The low levels of He₄H₆¹³⁺ as a piece of the honeycomb lattice

Nuclei 1–10, of charges 1, 1, 1, 2, 1, 2, 1, 2, 2, 1, are fixed in the xy plane at (0,2), (0,4), (1,3), (3,1), (3,3), (3,5), (4,0), (4,2), (4,4) and (4,6), with x in units of 0.3 and y in units of 0.3√3. An electron in ℝ³, at distances r₁, …, r₁₀ from them, has H = −½Δ − 1/r₁ − 1/r₂ − 1/r₃ − 2/r₄ − 1/r₅ − 2/r₆ − 1/r₇ − 2/r₈ − 2/r₉ − 1/r₁₀ in atomic units. Which levels lie below −7.22, and in what order?

Bounds are rounded outwards (lower ones down, upper ones up). Gaps come from the printed bounds.

The point group C₂v makes the sites within {1,2}, {4,6}, {7,10} and {8,9} equivalent. Its 4 symmetry sectors are named here by a function that belongs to each, about the centroid, (s) being the invariant one. The second level of (s) is called 2(s). One s orbital on each of the 10 sites spans 6×(s) and 4×(y), and the 30 p orbitals span 10×(s), 10×(y), 6×(z) and 4×(yz).

The table gives the distances Rᵢⱼ and, from their unrounded values, the potential of the other charges Zⱼ and ⟨H⟩ (rounded up) in each nucleus's own 1s orbital.
site | to 1,2 | to 3 | to 4,6 | to 5 | to 7,10 | to 8,9 | Σ Zⱼ/Rᵢⱼ | 1s energy
1 | 1.04 | 0.6 | 1.04, 1.8 | 1.04 | 1.59, 2.4 | 1.2, 1.59 | 10.6 | −8.68
3 | 0.6 (×2) | – | 1.2 (×2) | 0.6 | 1.8 (×2) | 1.04 (×2) | 13.3 | −9.65
4 | 1.04, 1.8 | 1.2 | 2.08 | 1.04 | 0.6, 2.62 | 0.6, 1.59 | 10.9 | −11.7
5 | 1.04 (×2) | 0.6 | 1.04 (×2) | – | 1.59 (×2) | 0.6 (×2) | 15.4 | −10.2
7 | 1.59, 2.4 | 1.8 | 0.6, 2.62 | 1.59 | 3.12 | 1.04, 2.08 | 9.54 | −7.68
8 | 1.2, 1.59 | 1.04 | 0.6, 1.59 | 0.6 | 1.04, 2.08 | 1.04 | 12.1 | −12.8

By Birman–Schwinger, the levels below −(3.8)²/2 are as many as the eigenvalues above 3.8 of Σ ZᵢPᵢₙ/n, where Zᵢ is site i's charge and Pᵢₙ projects on its shell n of Sturmians (hydrogen orbitals with exponent 3.8) in the inner product of −½Δ + 7.22. Past shell N, replacing 1/n by 0 can only lower that count, and by 1/(N+1) only raise it. The larger count is finite once 14/(N+1) < 3.8, from N = 3 on. Interval arithmetic gives these numbers of levels in each sector, and of states in all:
N | (s) | (y) | (z) | (yz) | states | time
2 | ≥1 | ≥0 | ≥0 | ≥0 | ≥1 | 10 ms
3 | 1–14 | 1–10 | 0–4 | 0–3 | 2–31 | 40 ms
4 | 3–7 | 1–4 | 1–2 | 0–1 | 5–14 | 60 ms
6 | 4 | 2–3 | 1 | 0–1 | 7–9 | 0.2 s
8 | 4 | 3 | 1 | 1 | 9 | 0.6 s
So exactly 9 states, not counting spin, lie below −7.22.

Moving the exponent from 3.8 until a count changes encloses each level E.
level | N=4 (0.2 s) | N=6 (0.5 s) | N=9 (3.5 s) | functions | last gap/(−E)
1(s) | [−15.2, −12.9] | [−14.74, −14.26] | [−14.657, −14.575] | 850 | 0.6%
2(s) | [−12.1, −8.9] | [−11.17, −10.53] | [−11.04, −10.92] | 850 | 1%
3(s) | [−11.4, −7.5] | [−10.8, −9.5] | [−10.54, −10.33] | 850 | 2%
4(s) | [−8.63, −5.94] | [−8.04, −7.52] | [−7.949, −7.873] | 850 | 1%
1(y) | [−14.1, −10.4] | [−13.3, −12.2] | [−13.09, −12.91] | 800 | 1%
2(y) | [−10.5, −5.9] | [−9.04, −7.98] | [−8.78, −8.60] | 800 | 2%
3(y) | [−9.36, −4.91] | [−8.58, −7.03] | [−8.35, −8.08] | 800 | 3%
1(z) | [−9.60, −7.87] | [−9.33, −9.06] | [−9.291, −9.264] | 620 | 0.3%
1(yz) | [−8.34, −5.36] | [−7.74, −7.10] | [−7.643, −7.571] | 580 | 1%
Of 27 pairs of levels in different sectors, these columns order 8, 23 and 27. N = 9 proves 1(s) < 1(y) < 2(s) < 3(s) < 1(z) < 2(y) < 3(y) < 4(s) < 1(yz).

The first excitation, to 1(y), costs between 1.48 and 1.75.

With all lengths times 0.5, N = 9 gives 1(s) in [−24.650, −24.612], 1(y) in [−19.393, −19.306], 2(s) in [−15.822, −15.788], 3(s) in [−13.42, −13.31], 1(z) in [−13.710, −13.697], 2(y) in [−10.734, −10.682], 3(y) in [−9.47, −9.35], 4(s) in [−10.742, −10.680] and 1(yz) in [−9.746, −9.715]. So on the way 3(s) crosses 1(z), 3(y) crosses 4(s) and 3(y) crosses 1(yz).